A wire network of seven cells at flux 1/10 per square

· · 1 1 ·
· · 1 1 2
· 3 4 · ·
5 3 4 · ·
6 · 4 7 ·

Equal digits mark the unit squares of one cell, and thin wires follow the cells' outlines. With f = 1/10 flux quanta per square, bound the lowest eigenvalue λ of (−i d/ds − a)², where a is the vector potential along a wire and junctions are Kirchhoff. In a superconductor, λ sets the Little–Parks shift of Tc.

Bounds are rounded outwards (lower ones down, upper ones up). Percentages come from the printed bounds.

From the picture's lower left corner, the junctions are at A(4, 4), B(2, 3), C(3, 3), D(4, 3), E(1, 2), F(0, 1), G(1, 1), H(2, 1), I(3, 1), J(3, 0). A ring of length P whose flux is δ from an integer costs at least (2πδ/P)². Share out each wire's kinetic energy among rings:

cells enclosed | wires | P | flux | level | share | share×level ≥
1 | AB AD BC CD | 8 | 2/5 | π²/100 | 1/5 | 0.0197
2 | AD AD′ | 4 | 1/10 | π²/400 | 7/10 | 0.0172
5 | EF EG FG | 4 | 1/10 | π²/400 | 1/10 | 0.0024
6 | FG FG′ | 4 | 1/10 | π²/400 | 1/2 | 0.0123
7 | IJ IJ′ | 4 | 1/10 | π²/400 | 3/5 | 0.0148
1, 2 | AB AD′ BC CD | 10 | 1/2 | π²/100 | 1/5 | 0.0197
1, 4 | AB AD BH CD CI HJ IJ | 14 | 7/10 | 9π²/4900 | 1/10 | 0.0018
3, 4 | BC BE CI EG GH HJ IJ | 10 | 1/2 | π²/100 | 1/5 | 0.0197
3, 5 | BE BH EF FG GH | 8 | 3/10 | 9π²/1600 | 2/5 | 0.0222
4, 7 | BC BH CI HJ IJ′ | 10 | 2/5 | 4π²/625 | 3/10 | 0.0189
5, 6 | EF EG FG′ | 6 | 1/5 | π²/225 | 3/10 | 0.0131
3, 4, 7 | BC BE CI EG GH HJ IJ′ | 12 | 3/5 | π²/225 | 1/10 | 0.0043
3, 5, 6 | BE BH EF FG′ GH | 10 | 2/5 | 4π²/625 | 1/5 | 0.0126

No wire's shares may exceed 1 in all, and each wire collects share×level from every ring through it. The phase θ is for later.

wire | cells beside it | ℓ | θ = 2πf∫x dy | share used | cost per probability
AB | 1 | 5 | 0 | 1/2 | 0.0197 + 0.0197 + 0.0018 = 0.0412
AD | 1, 2 | 1 | −4π/5 | 1 | 0.0197 + 0.0172 + 0.0018 = 0.0387
AD′ | 2 | 3 | −π | 9/10 | 0.0172 + 0.0197 = 0.0369
BC | 1, 4 | 1 | 0 | 1 | 0.0197 + 0.0197 + 0.0197 + 0.0189 + 0.0043 = 0.0823
BE | 3 | 2 | −π/5 | 9/10 | 0.0197 + 0.0222 + 0.0043 + 0.0126 = 0.0588
BH | 3, 4 | 2 | −4π/5 | 1 | 0.0018 + 0.0222 + 0.0189 + 0.0126 = 0.0555
CD | 1 | 1 | 0 | 1/2 | 0.0197 + 0.0197 + 0.0018 = 0.0412
CI | 4 | 2 | −6π/5 | 7/10 | 0.0018 + 0.0197 + 0.0189 + 0.0043 = 0.0447
EF | 5 | 2 | 0 | 1 | 0.0024 + 0.0222 + 0.0131 + 0.0126 = 0.0503
EG | 3, 5 | 1 | −π/5 | 7/10 | 0.0024 + 0.0197 + 0.0131 + 0.0043 = 0.0395
FG | 5, 6 | 1 | 0 | 1 | 0.0024 + 0.0123 + 0.0222 = 0.0369
FG′ | 6 | 3 | π/5 | 1 | 0.0123 + 0.0131 + 0.0126 = 0.0380
GH | 3 | 1 | 0 | 9/10 | 0.0197 + 0.0222 + 0.0043 + 0.0126 = 0.0588
HJ | 4 | 2 | −2π/5 | 7/10 | 0.0018 + 0.0197 + 0.0189 + 0.0043 = 0.0447
IJ | 4, 7 | 1 | −3π/5 | 9/10 | 0.0148 + 0.0018 + 0.0197 = 0.0363
IJ′ | 7 | 3 | −4π/5 | 1 | 0.0148 + 0.0189 + 0.0043 = 0.0380

The cheapest wire bounds the whole, so λ ≥ 0.0363, set by IJ. From above, London's trial state has constant modulus. If its phase winds (0, 0, 0, 0, 0, 0, 0) times around the cells, its loop currents 2πj obey Kirchhoff's equations, with lengths as resistances and winding − flux as the source:

8j₁ − j₂ − j₄ = −2/5
−j₁ + 4j₂ = −1/10
6j₃ − 2j₄ − j₅ = −1/5
−j₁ − 2j₃ + 8j₄ − j₇ = −3/10
−j₃ + 4j₅ − j₆ = −1/10
−j₅ + 4j₆ = −1/10
−j₄ + 4j₇ = −1/10

Thus j ≈ (−0.06343, −0.04086, −0.06394, −0.06662, −0.05038, −0.03760, −0.04166), and Σj×(right side) ≈ 0.07520. Times 4π², over the total length 31, this gives λ ≤ 0.09577. The windings (1, 0, 0, 0, 0, 0, 0) give the next-lowest value, 0.1016.

Solving on each wire gives an exact count. The levels below k² number Σ⌊kℓ/π⌋ plus the negative pivots of the Hermitian matrix with diagonal Σ cot kℓ and off-diagonals −Σexp(iθ)/sin kℓ.

Here every kℓ is below π, so only the pivots count.

k | pivots, A to J | count
0.2856 | 4.42, 6.43, 6.41, 1.10, 5.76, 5.23, 3.02, 1.17, 3.83, 0.0037 | 0
0.2857 | 4.41, 6.43, 6.41, 1.09, 5.75, 5.23, 3.02, 1.17, 3.82, −9.3×10⁻⁵ | 1

The count gives 0.081567 ≤ λ ≤ 0.081625. The rings reach 44% of that upper bound, and London's exceeds it by 17%.

The three methods at this and other fields:

flux f | rings' bound, best shares | λ | London's bound | windings
1/20 | 0.0122 | 0.0236 to 0.0237 | 0.0240 | (0, 0, 0, 0, 0, 0, 0)
1/10 | 0.0384 | 0.081567 to 0.081625 | 0.0958 | (0, 0, 0, 0, 0, 0, 0)
1/5 | 0.0279 | 0.0876 to 0.0877 | 0.120 | (1, 0, 0, 1, 0, 0, 0)
3/10 | 0.0609 | 0.122 to 0.123 | 0.168 | (1, 0, 1, 1, 0, 0, 0)
2/5 | 0.0463 | 0.154 to 0.155 | 0.264 | (2, 0, 1, 1, 0, 0, 0)
1/2 | 0.0773 | 0.138 to 0.139 | 0.311 | (2, 0, 1, 2, 0, 1, 0)